Free energy of the three-state Potts antiferromagnet in a field on the Shastry–Sutherland lattice

The infinite Shastry–Sutherland lattice has sites A, B, C and D in each cell (x,y). The bonds are A–B, A–B(−1,0), A–C, A–C(0,−1), A–D(−1,−1), B–C, B–D, B–D(0,−1), C–D, C–D(−1,0) and their translates, where a bare letter means cell 0. Each site has a colour a, b or c. δᵢⱼ is 1 for equal colours, uᵢ is 1 for colour a, and both are otherwise 0. The Boltzmann weight has a factor (1/3)^δᵢⱼ for each bond and 3^uᵢ for each site. Z sums these weights on a box of N sites with free boundaries. Bound p = lim (ln Z)/N, which is −βf per site.

Bounds are rounded outwards (lower ones down, upper ones up). Gaps and percentages come from the printed numbers.

Give the states a, b, c independent probabilities (3/4, 1/8, 1/8) on A and D; (1/9, 4/9, 4/9) on B and C. By Gibbs–Bogoliubov, p is at least any state's entropy plus its mean log weight, here 0.8503 + 0.6392 ln(1/3) + (31/72) ln 3, so p ≥ 0.6210.

Order the sites by y, then x, then letter, and write the weight as a product of one factor W per site, which depends on that site and on a few earlier ones, its shield. Summing over the last site turns its W into a number R(shield), and so on backwards, so each site multiplies Z by between min R and max R. Moving a positive factor from some sites in one W to their translates in another leaves p unchanged, and can make R more even. Each site is numbered 0, and its shield 1, 2, … is the first k of its list, but always includes those before the semicolon, with which it interacts.
A: B(−1,0), C(0,−1), D(−1,−1); D(−1,0), D(0,−1), C(1,−1), D(1,−1)
B: A, D(0,−1); D(−1,0), C(1,−1), D(1,−1), C(2,−1), D(2,−1)
C: B, A, D(−1,0); D(1,−1), D(−2,0), C(1,−1), D(0,−1)
D: C, B; D(1,−1), D(−1,0), C(1,−1), D(0,−1), C(2,−1)
Shield states are listed up to exchanging b and c.

With nothing moved, only the sites that interact with site 0 matter.
A: W = (1/3)^(−u₀ + δ₀₁ + δ₀₂ + δ₀₃), so R(aaa) = R(abb) = R(bab) = R(bba) = 1/9 + 2 = 19/9, R(bbb) = 3 + 1/27 + 1 = 109/27, R(bbc) = R(bcb) = R(bcc) = 3 + 1/9 + 1/3 = 31/9, and otherwise R = 5/3.
B: W = (1/3)^(−u₀ + δ₀₁ + δ₀₂), so R(aa) = R(ab) = R(ba) = 1/3 + 2 = 7/3, R(bb) = 3 + 1/9 + 1 = 37/9, R(bc) = 3 + 2×1/3 = 11/3.
C: W = (1/3)^(−u₀ + δ₀₁ + δ₀₂ + δ₀₃), so R(aaa) = R(abb) = R(bab) = R(bba) = 1/9 + 2 = 19/9, R(bbb) = 3 + 1/27 + 1 = 109/27, R(bbc) = R(bcb) = R(bcc) = 3 + 1/9 + 1/3 = 31/9, and otherwise R = 5/3.
D: W = (1/3)^(−u₀ + δ₀₁ + δ₀₂), so R(aa) = R(ab) = R(ba) = 1/3 + 2 = 7/3, R(bb) = 3 + 1/9 + 1 = 37/9, R(bc) = 3 + 2×1/3 = 11/3.
Hence 5/3 × 7/3 × 5/3 × 7/3 ≤ e^(4p) ≤ 109/27 × 37/9 × 109/27 × 37/9, and 0.679 ≤ p ≤ 1.405.

At k = 2, move factors from 2,3 of A to 0,3 of C; 1,2 of C to 0,1 of B; 1,2 of D to 0,1 of C; 1 of A to 0 of B; 2 of A to 0 of C; 2 of D to 0 of B and 1 of D to 0 of C.
A: W = (1/3)^(−u₀ + δ₀₁ + δ₀₂ + δ₀₃) · (3/5)^(−u₂ + δ₂₃) · (5/4)^u₁, so R(aaa) = 95/36, R(aab) = 125/36, R(aba) = R(abc) = 25/12, R(abb) = 2×3/4 + 1/12 = 19/12, R(baa) = R(bca) = 5/3, R(bab) = 2×5/3 + 5/27 = 95/27, R(bac) = 25/9, R(bba) = 19/9, R(bbb) = 109/45, R(bbc) = R(bcb) = 31/9, R(bcc) = 31/15.
B: W = (1/3)^(−u₀ + δ₀₁ + δ₀₂) · (5/4)^(−u₀ + δ₀₁) · (5/7)^u₀, so R(aa) = 5/21 + 2 = 47/21, R(ab) = 5/7 + 1/3 + 1 = 43/21, R(ba) = 4/7 + 5/12 + 1 = 167/84, R(bb) = 12/7 + 5/36 + 1 = 719/252, R(bc) = 12/7 + 5/12 + 1/3 = 69/28.
C: W = (1/3)^(−u₀ + δ₀₁ + δ₀₂ + δ₀₃) · (5/3)^(−u₀ + δ₀₃) · (4/5)^(−δ₀₁ + δ₁₂) · (5/7)^u₀, so R(aaa) = 1.679, R(aab) = 0.143 + 0.444 + 0.800 = 1.387, R(aba) = 1.631, R(abb) = 1.721, R(abc) = 1.425, R(baa) = 1.655, R(bab) = 1.660, R(bac) = 1.401, R(bba) = 1.483, R(bbb) = 1.0286 + 0.0617 + 0.8000 ≈ 1.890, R(bbc) = 1.584, R(bca) = 1.464, R(bcb) = 1.851, R(bcc) = 1.888.
D: W = (1/3)^(−u₀ + δ₀₁ + δ₀₂) · (4/5)^δ₁₂ · (7/5)^(u₁ + u₂), so R(aa) = 196/375 + 2×196/125 = 1372/375, R(ab) = R(ba) = 2×7/5 + 7/15 = 49/15, R(bb) = 12/5 + 4/45 + 4/5 = 148/45, R(bc) = 3 + 2×1/3 = 11/3.
Hence, rounding outwards, 19/12 × 167/84 × 1.387 × 49/15 ≤ e^(4p) ≤ 95/27 × 719/252 × 1.891 × 11/3, and 0.664 ≤ p ≤ 1.061.

Next, arbitrary moved factors are optimized for each side separately, the lower one by a local search. The upper bound is then the Markov entropy decomposition, which replaces the entropy per site by that of a site given its shield. Gaps are relative to Δ = p − 0.5493, the gain over uniformly random states, which is 0.289 at the midpoint of the best bounds.
k | shield states | p ≥ | p ≤ | gap/Δ | time
2 | 38 | 0.754 | 0.929 | 61% | 0.2 s
3 | 56 | 0.773 | 0.912 | 48% | 0.2 s
4 | 164 | 0.801 | 0.873 | 25% | 0.3 s
5 | 488 | 0.820 | 0.855 | 12% | 0.6 s
6 | 1,460 | 0.831 | 0.846 | 5.2% | 3 s
7 | 4,376 | 0.8342 | 0.8424 | 2.8% | 25 s

The Bethe approximation, 0.8800, lies 13% of Δ above the best upper bound. At k = 5, the upper bound is 1.405 with nothing moved, 1.142 with one-site factors, 0.866 with pairs and 0.855 with triples, as with all factors.

The local distribution that attains the k = 7 upper bound has, uncertified, ⟨δᵢⱼ⟩ = 0.182 and ⟨uᵢ⟩ = 0.410, against 0.256 and 0.431 in the product state. With the weight 3^(uᵢ) changed to w^(uᵢ), w = 12/5 gives p ≤ 0.7527 and w = 15/4 gives p ≤ 0.9355. As p is convex in ln w, with slope ⟨uᵢ⟩, chords to p ≥ 0.8342 prove 0.365 ≤ ⟨uᵢ⟩ ≤ 0.454, averaged over sites.